11 repelling beads joined by 18 springs

Classical beads a to k move in three dimensions. Each of the springs ab, ae, ag, ak, bc, bd, bh, cd, ci, de, ef, fg, fj, gh, gj, hi, hk, ij has the energy r²/2, and each of the 55 pairs of beads adds 1/r, r being their distance. Springs can cross. Enclose the lowest energy E₀.

Bounds are rounded outwards (lower ones down, upper ones up), the best c down, and energies in other dimensions up. Gaps come from the printed bounds.

For any w > 0, 1/r ≥ m(w) − wr²/2 with m = (3/2)w^(1/3), and equality at w = 1/r³. Giving each pair a weight w leaves Σ m(w) plus a quadratic form in the positions, with the matrix Ω = L − L(w), where L is the springs' graph Laplacian and L(w) that of the weights. So Ω ⪰ 0 proves E₀ ≥ Σ m(w).

Equal weights. The degrees are 4, 4, 3, 3, 3, 3, 4, 4, 3, 3, 2, and det(λ − L) = λ(λ − 4)²(λ² − 5λ + 5)(λ² − 6λ + 6)(λ² − 7λ + 9)(λ² − 10λ + 22). Its lowest nonzero root, 1.2679, must cover the eigenvalue 11w of L(w), so w = 0.1152 (rounded down) and E₀ ≥ 40.14.

Paths. There are 18, 24, 13 pairs at graph distances D = 1, 2, 3. Try w = c/D³. By Cauchy–Schwarz a pair's r² is at most D times the sum of r² along a shortest path, so it loads each spring there by c/D², shared equally among such paths. The loads, divided by c, are
ab ag bh gh: 1 + (10/3)/4 + (151/60)/9 = 2.113
ci de ef ij: 1 + 3/4 + (167/60)/9 = 2.0593
ae hi: 1 + 3/4 + (53/30)/9 = 1.9463
ak hk: 1 + (7/3)/4 + (12/5)/9 = 1.85
bc bd fg gj: 1 + 2/4 + (97/60)/9 = 1.6796
cd fj: 1 + 2/4 + (3/2)/9 = 1.6667
Loads up to 1 keep Ω ⪰ 0, so c ≈ 0.4733. The unrounded c gives m ≈ 1.1689, 0.5845, 0.3896 and E₀ ≥ 40.13. Testing Ω directly allows c = 0.613, for 43.74.

Free weights. E is convex in the Gram matrix of the beads, so its minimum in 10 dimensions is easy to find, and its unrounded distances give the best w, here rounded down.
pairs | D | r | w | m
ab ag bh gh | 1 | 1.339 | 0.416 | 1.1198
ae hi | 1 | 1.356 | 0.401 | 1.1061
ak hk | 1 | 1.291 | 0.464 | 1.1613
bc bd fg gj | 1 | 1.169 | 0.626 | 1.2832
cd fj | 1 | 1.227 | 0.54 | 1.2215
ci de ef ij | 1 | 1.403 | 0.362 | 1.0690
ac aj dh fh | 2 | 2.329 | 0.0791 | 0.6439
ad af ch hj | 2 | 1.916 | 0.142 | 0.7826
ah | 2 | 1.426 | 0.344 | 1.0510
be bi eg gi | 2 | 1.782 | 0.176 | 0.8406
bg | 2 | 2.035 | 0.118 | 0.7357
bk gk | 2 | 1.875 | 0.151 | 0.7988
ce di ej fi | 2 | 2.251 | 0.0876 | 0.6662
cj df | 2 | 2.443 | 0.0685 | 0.6137
ek ik | 2 | 2.637 | 0.0545 | 0.5687
ai eh | 3 | 2.332 | 0.0788 | 0.6431
bf bj cg dg | 3 | 2.518 | 0.0626 | 0.5956
cf dj | 3 | 2.734 | 0.0489 | 0.5485
ck dk fk jk | 3 | 2.892 | 0.0413 | 0.5185
ei | 3 | 2.525 | 0.0621 | 0.5940
Ω has the diagonal 1.438, 1.17, 0.942, 0.942, 1.152, 0.942, 1.17, 1.438, 1.152, 0.942, 0.496, and exact elimination finds only the positive pivots 1.44, 0.933, 0.812, 0.401, 0.179, 0.07, 0.265, 0.513, 0.008, 0.001. So E₀ ≥ 45.781. Weights of 14 digits (<0.01 s) give 45.799172, and with the best of 150 descents in 3D,
45.799172 ≤ E₀ ≤ 45.799173.

Relative to the upper bound, the gap is 12% with equal weights, 12% with paths, 4.5% with the best c and under 0.0001% with free weights. The relaxed optimum spans 3 dimensions (numerically), with Σx² = 8.04, 7.16, 5.71 along its principal axes. The best energies found in 1D (64.7029) and in 2D (49.0033) obey the same bound.